Ground state of 24 particles with the Coulomb repulsion 1/r on an oblate spheroid

24 identical classical particles lie on the spheroid ρ² + (z/0.5)² = 1 (ρ is the distance from the z axis). Each of the 276 pairs adds v = 1/r, with r the straight-line distance. Enclose the lowest energy E₀ over all configurations.

Bounds are rounded outwards (lower ones down, upper ones up). Gaps come from the printed bounds.

The tangent in r² at r = 1.44 gives v ≥ 1.0416 − 0.16745r² (rounded outwards). All points lie in a ball of squared radius 1, so Σ_pairs r² ≤ 576, and E₀ ≥ 191.0. A regular 24-gon at ρ = 1 has the distances 0.261, 0.518, 0.765, 1, 1.218, 1.414, 1.587, 1.732, 1.848, 1.932, 1.983, 2. Unrounded, they give v = 3.83, 1.93, 1.31, 1.00, 0.821, 0.707, 0.630, 0.577, 0.541, 0.518, 0.504, 0.500, so E₀ ≤ 302.9.

The best of 600 numerical descents (point group C2h), with its particles grouped by place on the meridian, and with distances and energies from the unrounded positions:
particles | ρ | z | azimuths φ (°) | nearest r | Σv within
5 | 0.604 | 0.398 | 36 108 180 252 324 | 0.59 to 0.6 | 11.3910
14 | 1 | −0.05 to 0.05 | 0 26 51 77 103 129 154 180 206 231 257 283 309 334 | 0.448 | 86.0739
5 | 0.604 | −0.398 | 0 72 144 216 288 | 0.59 to 0.6 | 11.3910
Pairs between rows add 67.6995 (1 with 2), 22.7470 (1 with 3), 67.6995 (2 with 3). The total, verified and rounded up, gives E₀ ≤ 267.002.

Let K(x, x′) = Σ_m K_m(s, s′) cos m(φ − φ′), s being the place on the meridian. If each K_m is a positive semidefinite form in a few functions of s, then Σ_ij K, with i = j included, is a sum of squares. Subtracting it and sharing the one-body terms among the pairs gives E₀ ≥ 276 min [v − 2K(x, x′) + W(x) + W(x′)] with W = −K(x, x)/23. With functions adapted to the trial configuration above, a semidefinite program picks K at sampled positions, and the minimum is then bounded rigorously on small cells that cover all positions. Its dual, the relaxed optimum, is a pair distribution that no configuration need have. The table gives its (uncertified) particle count and mean z in zones cut midway between the rows above. Gaps are relative to 24a|v′(a)| = 53.6, with a = 0.448 the median nearest distance.
functions for m = 0, 1, … | relaxed optimum | lower bound | gap | seconds
4 2 1 1 1 | 2.08 at 0.47, 19.86 at ≈0, 2.06 at −0.47 | 246.8 | 38% | 6.2
6 3 3 2 1 1 1 | 2.73 at 0.44, 18.51 at ≈0, 2.76 at −0.44 | 259.90 | 13% | 6.9
8 6 5 4 3 2 2 1 1 | 4.28 at 0.41, 15.43 at ≈0, 4.29 at −0.41 | 265.09 | 3.6% | 9.0
11 8 7 7 6 5 4 4 3 2 1 1 1 | 4.86 at 0.4, 14.28 at ≈0, 4.86 at −0.4 | 266.821 | 0.34% | 30
13 11 10 10 9 8 7 6 5 5 4 3 2 2 1 1 1 | 5.15 at 0.39, 13.71 at ≈0, 5.14 at −0.39 | 266.936 | 0.12% | 39

A harmonic costs nothing on a thin ring where its own sum vanishes. On the trial's largest row, the unrounded angles give Σ_ij cos m(φ − φ′) = 0, 4×10⁻⁹, 0, 0.004, 0, 8×10⁻⁶, 0, 2×10⁻⁵, 0, 0.03, 0, 2×10⁻⁷, 0, 195.9 for m = 1 to 14. Most of the best kernel's gap of 0.066 is lost in passing from sampled positions to whole cells.

The number n of particles with |z| < 0.5 cos(5π/16) ≈ 0.278 is 14 in the trial and 13.76 in the best kernel's relaxed optimum. Adding up the table's zones by their means would give 13.71, but the cut runs through a zone. Once n is fixed, pairs with two, one or no particles there can have separate minima. For n = 14 a new kernel gives 91 × 0.9676568 + 140 × 0.9671399 + 45 × 0.9663038 ≥ 266.940. One more kernel is made for n = 0 to 13 together and one for n = 15 to 24 together (95 s in all), and each n takes the best bound from any kernel, the earlier ones included:
n | E, at least
0 to 11 | 267.118
12 | 267.044
13 | 266.969
14 | 266.940
15 | 266.966
16 | 267.010
17 to 24 | 267.053
Bounds above 267.002 rule out all but n = 13 to 15 for a ground state. In all, 266.940 ≤ E₀ ≤ 267.002, a gap of 0.12% against the tangent's 142%.